An electron in a disc with a magnetic field and a Robin wall: Temple and Lehmann bounds

In effective atomic units, H = ½(−i∇ + A)² acts in the 2D continuum region r < 1, with ∂ψ/∂r = −ψ at r = 1. The vector potential A_φ = 4r describes a uniform field B = 8. States go as e^(imφ). Enclose E, the lowest level with m = 0. Levels are counted within that sector.

Bounds, including intermediate ones, are rounded outwards (lower ones down, upper ones up). Gaps and percentages come from the printed numbers.

If E < ρ ≤ E₂, the second level, then (H − E)(H − ρ) ≥ 0. That gives Temple's E ≥ ⟨H⟩ − variance/(ρ − ⟨H⟩) whenever ⟨H⟩ < ρ. Here ½(m/r + A_φ)² = 8r². Since 8r² ≥ 0, and the second level without it is at least 8.321, E₂ ≥ 8.321. Rounding down, take ρ = 8.3.

Put r = x and write the radial function as f(x). On 0 < x < 1,
  Hf = [−x f″ − f′ + 16x³ f]/(2x).
The measure is x dx, and f needs f′(1) = −f(1). The first three basis functions are
  f₁ = 3 − x²,  Hf₁ = 2 + 24x² − 8x⁴
  f₂ = 5x² − 3x⁴,  Hf₂ = −10 + 24x² + 40x⁴ − 24x⁶
  f₃ = 7x⁴ − 5x⁶,  Hf₃ = −56x² + 90x⁴ + 56x⁶ − 40x⁸
i, j | ⟨fᵢ, fⱼ⟩ | ⟨fᵢ, Hfⱼ⟩ | ⟨Hfᵢ, Hfⱼ⟩
1, 1 | 19/6 | 27/2 | 1126/15
1, 2 | 43/24 | 99/10 | 1216/15
2, 2 | 79/60 | 21/2 | 12454/105
1, 3 | 5/4 | 469/60 | 8182/105
2, 3 | 41/40 | 797/84 | 13774/105
3, 3 | 179/210 | 29/3 | 55882/315

Alone, f₁ has ⟨H⟩ = 81/19 ≈ 4.26 and variance 5.531. Subtracting 5.531/4.04 ≈ 1.37 gives E ≥ 2.89.
The 2×2 secular equation 1535ε² − 24880ε + 69984 = 0 has roots 3.6225 and 12.587 (rounded up), so E ≤ 3.6225. Lehmann's vector, which maximizes the Temple bound, is near
  f = 2f₁ − f₂ = 6 − 7x² + 3x⁴,
  Hf = 14 + 24x² − 56x⁴ + 24x⁶,
with ⟨H⟩ = 1494/409 ≈ 3.6528 and variance 0.5361. Subtracting 0.5361/4.647 ≈ 0.1154 gives E ≥ 3.537.
The 3×3 secular equation 2317ε³ − 112224ε² + 1273208ε − 3237880 = 0 has roots 3.6012, 11.719 and 33.116 (rounded up), so E ≤ 3.6012. Lehmann's vector is near
  f = 12f₁ − 9f₂ + 2f₃ = 36 − 57x² + 41x⁴ − 10x⁶,
  Hf = 114 − 40x² − 276x⁴ + 328x⁶ − 80x⁸,
with ⟨H⟩ = 305926/84907 ≈ 3.6031 and variance 0.04725. Subtracting 0.04725/4.697 ≈ 0.0101 gives E ≥ 3.5930.

More polynomials close the gap, which is given relative to Δ = E₂ − E ≈ 8.07:
functions | Ritz upper | Temple with Ritz's vector | Lehmann lower | gap/Δ | seconds
1 | 4.3 | 2.8 | 2.8 | 0.19 | 0.001
2 | 3.623 | 3.494 | 3.537 | 0.011 | 0.002
3 | 3.6012 | 3.5898 | 3.5931 | 0.0010 | 0.003
4 | 3.60044 | 3.60017 | 3.60025 | 2.4e-5 | 0.005
6 | 3.600429939 | 3.600429889 | 3.600429909 | 3.7e-9 | 0.006

The lower bound that each floor gives, with three functions (the last is min Hψ/ψ for a polynomial with one node):
floor | ρ | Lehmann
potential's minimum | 8.321 | 3.59318
local energy | 11.66 | 3.60030
At ρ = 8.3, raising the lower bound from 3.5931 to 3.600429909 closes 90% of the 3-function gap.

Local-energy bounds on the same level as the outer wall moves:
outer wall's r | lower | upper
0.7 | 2.8814 | 2.8815
0.9 | 3.3701 | 3.3702
1 | 3.6004 | 3.6005
1.3 | 3.9509 | 3.9510
Enlarging the cavity from 0.7 to 0.9 raises the level, which couldn't happen with ψ = 0 on that wall.